Closed walks for free fermions on an infinite decorated chain of three sites per cell

Each site has one fermion mode, and the number of particles is free. H is the sum of h over all shifts of the site numbers by multiples of 3. Enclose the ground-state energy per cell, e₀, for
  (a) h = (−c₁†c₂ − c₁†c₅ − c₂†c₃ − c₂†c₄ − c₃†c₄ − c₃†c₆ + h.c.)
  (b) h = (−c₁†c₂ − c₁†c₅ − 2c₂†c₃ − 2c₂†c₄ − c₃†c₄ − c₃†c₆ + h.c.)
  (c) h = (−c₁†c₂ − c₁†c₅ − c₂†c₃ + c₂†c₄ + c₃†c₄ − c₃†c₆ + h.c.) − c₁†c₁ + c₂†c₂ − c₃†c₃

Bounds, including intermediate ones, are rounded outwards (lower ones down, upper ones up). Percentages come from the rounded numbers as printed.

(a) Let T be the one-particle matrix, with traces per cell. Filling its negative levels gives e₀ = (tr T − S)/2, with S = tr |T|. S is bounded through the traces of powers of T, which are sums over closed walks. Here tr T = 0. Applied to each site's unit vector, T, T² and T³ give the nonzero amplitudes (with × marking repeats)
  site 1 (and 2, in another order): {−1 ×4}, {1 ×6, 2 ×3, 4}, {−10, −8 ×3, −4 ×2, −3 ×3, −2 ×4, −1 ×5}
  site 3: {−1 ×4}, {1 ×8, 2 ×2, 4}, {−8 ×4, −4 ×2, −3 ×4, −2 ×3, −1 ×6}
Their squared norms add up to tr T² = 2·4 + 4 = 12, tr T⁴ = 2·34 + 32 = 100 and tr T⁶ = 2·372 + 342 = 1086. By Hölder's inequality, √((tr T²)³/tr T⁴) ≤ S ≤ √(n tr T²) for n sites. That is √(12³/100) ≤ S ≤ √(3·12), or 4.1569 ≤ S ≤ 6.

By the rows' sums of absolute values, every level has a size x between 0 and 4. Sum over the levels a polynomial that is nonnegative there, and whose only odd power is x:
  (2x − 3)²(4 − x)(x + 7) = −4x⁴ + 139x² − 363x + 252, so S ≤ (−4·100 + 139·12 + 252·3)/363 = 184/33 ≤ 5.5758
  (x² − 5x + 5)²(x² + 10x + 30) = x⁶ − 35x⁴ + 575x² − 1250x + 750, so S ≤ (1086 − 35·100 + 575·12 + 750·3)/1250 = 5.3888
  x(2x − 5)²(4 − x)(36x² + 324x + 845) = −144x⁶ + 4504x⁴ − 56325x² + 84500x, so S ≥ (144·1086 − 4504·100 + 56325·12)/84500 ≥ 4.5193
Finally, e₀ = −S/2.

Hence −2.6944 ≤ e₀ ≤ −2.2596, a gap of 19% of the upper bound's depth below the spectrum's mean (at 0). A grid of wavevectors gives −2.514 (uncertified).

(b) Here tr T = 0. Applied to each site's unit vector, T, T² and T³ give the nonzero amplitudes
  site 1: {−2, −1 ×3}, {1, 2 ×4, 3 ×3, 4, 7}, {−27, −22, −18, −15, −10, −9, −8, −7, −5 ×2, −4, −3 ×3, −2 ×4}
  site 2: {−2 ×2, −1 ×2}, {1, 2 ×5, 3 ×3, 10}, {−27 ×2, −22, −18, −10, −9, −8 ×2, −7, −6 ×3, −5, −4, −2 ×3, −1}
  site 3: {−2, −1 ×3}, {1 ×4, 2 ×3, 3 ×2, 4, 7}, {−27, −15 ×3, −9 ×2, −8 ×2, −7 ×2, −6, −5, −3, −2 ×3, −1 ×3}
So tr T² = 7 + 10 + 7 = 24, tr T⁴ = 109 + 148 + 99 = 356 and tr T⁶ = 2165 + 2786 + 1877 = 6828. By Hölder's inequality, √(24³/356) ≤ S ≤ √(3·24), or 6.2314 ≤ S ≤ 8.4853.

Now x ≤ 6:
  (2x − 5)²(6 − x)(x + 11) = −4x⁴ + 339x² − 1445x + 1650, so S ≤ (−4·356 + 339·24 + 1650·3)/1445 = 686/85 ≤ 8.0706
  (x² − 7x + 10)²(x² + 14x + 59) = x⁶ − 68x⁴ + 2211x² − 6860x + 5900, so S ≤ (6828 − 68·356 + 2211·24 + 5900·3)/6860 ≤ 7.7820
Finally, e₀ = −S/2.

Hence −3.8910 ≤ e₀ ≤ −3.1157, a gap of 25% of the upper bound's depth below the spectrum's mean (at 0). A grid of wavevectors gives −3.675.

(c) Here tr T = −1. Applied to each site's unit vector, T, T² and T³ give the nonzero amplitudes
  site 1: {−1 ×3, 1 ×2}, {−3, −1 ×4, 1, 5}, {−9, −7, −5, −2, −1 ×2, 1 ×2, 2 ×4, 4, 8, 10}
  site 2: {−1 ×3, 1 ×2}, {−1 ×4, 1 ×2, 5}, {−8, −7, −5, −2, −1, 1 ×3, 2 ×2, 3, 8}
  site 3: {−1 ×4, 1}, {−3, −1 ×2, 1 ×5, 2 ×2, 5}, {−13, −9 ×2, −8, −2 ×4, −1 ×3, 1, 2 ×2, 4, 10}
So tr T² = 5 + 5 + 5 = 15, tr T⁴ = 39 + 31 + 49 = 119 and tr T⁶ = 359 + 227 + 539 = 1125. By Hölder's inequality, √(15³/119) ≤ S ≤ √(3·15), or 5.3255 ≤ S ≤ 6.7083.

Now x ≤ 5:
  (x − 2)²(5 − x)(x + 9) = −x⁴ + 57x² − 196x + 180, so S ≤ (−119 + 57·15 + 180·3)/196 = 319/49 ≤ 6.5103
  (x² − 5x + 5)²(x² + 10x + 30) = x⁶ − 35x⁴ + 575x² − 1250x + 750, so S ≤ (1125 − 35·119 + 575·15 + 750·3)/1250 = 6.268
  x(2x − 5)²(5 − x)(8x² + 80x + 225) = −32x⁶ + 1300x⁴ − 18125x² + 28125x, so S ≥ (32·1125 − 1300·119 + 18125·15)/28125 = 6127/1125 ≥ 5.4462
Finally, e₀ = (−1 − S)/2.

Hence −3.634 ≤ e₀ ≤ −3.2231, a gap of 15% of the upper bound's depth below the spectrum's mean (at −1/2). A grid of wavevectors gives −3.535.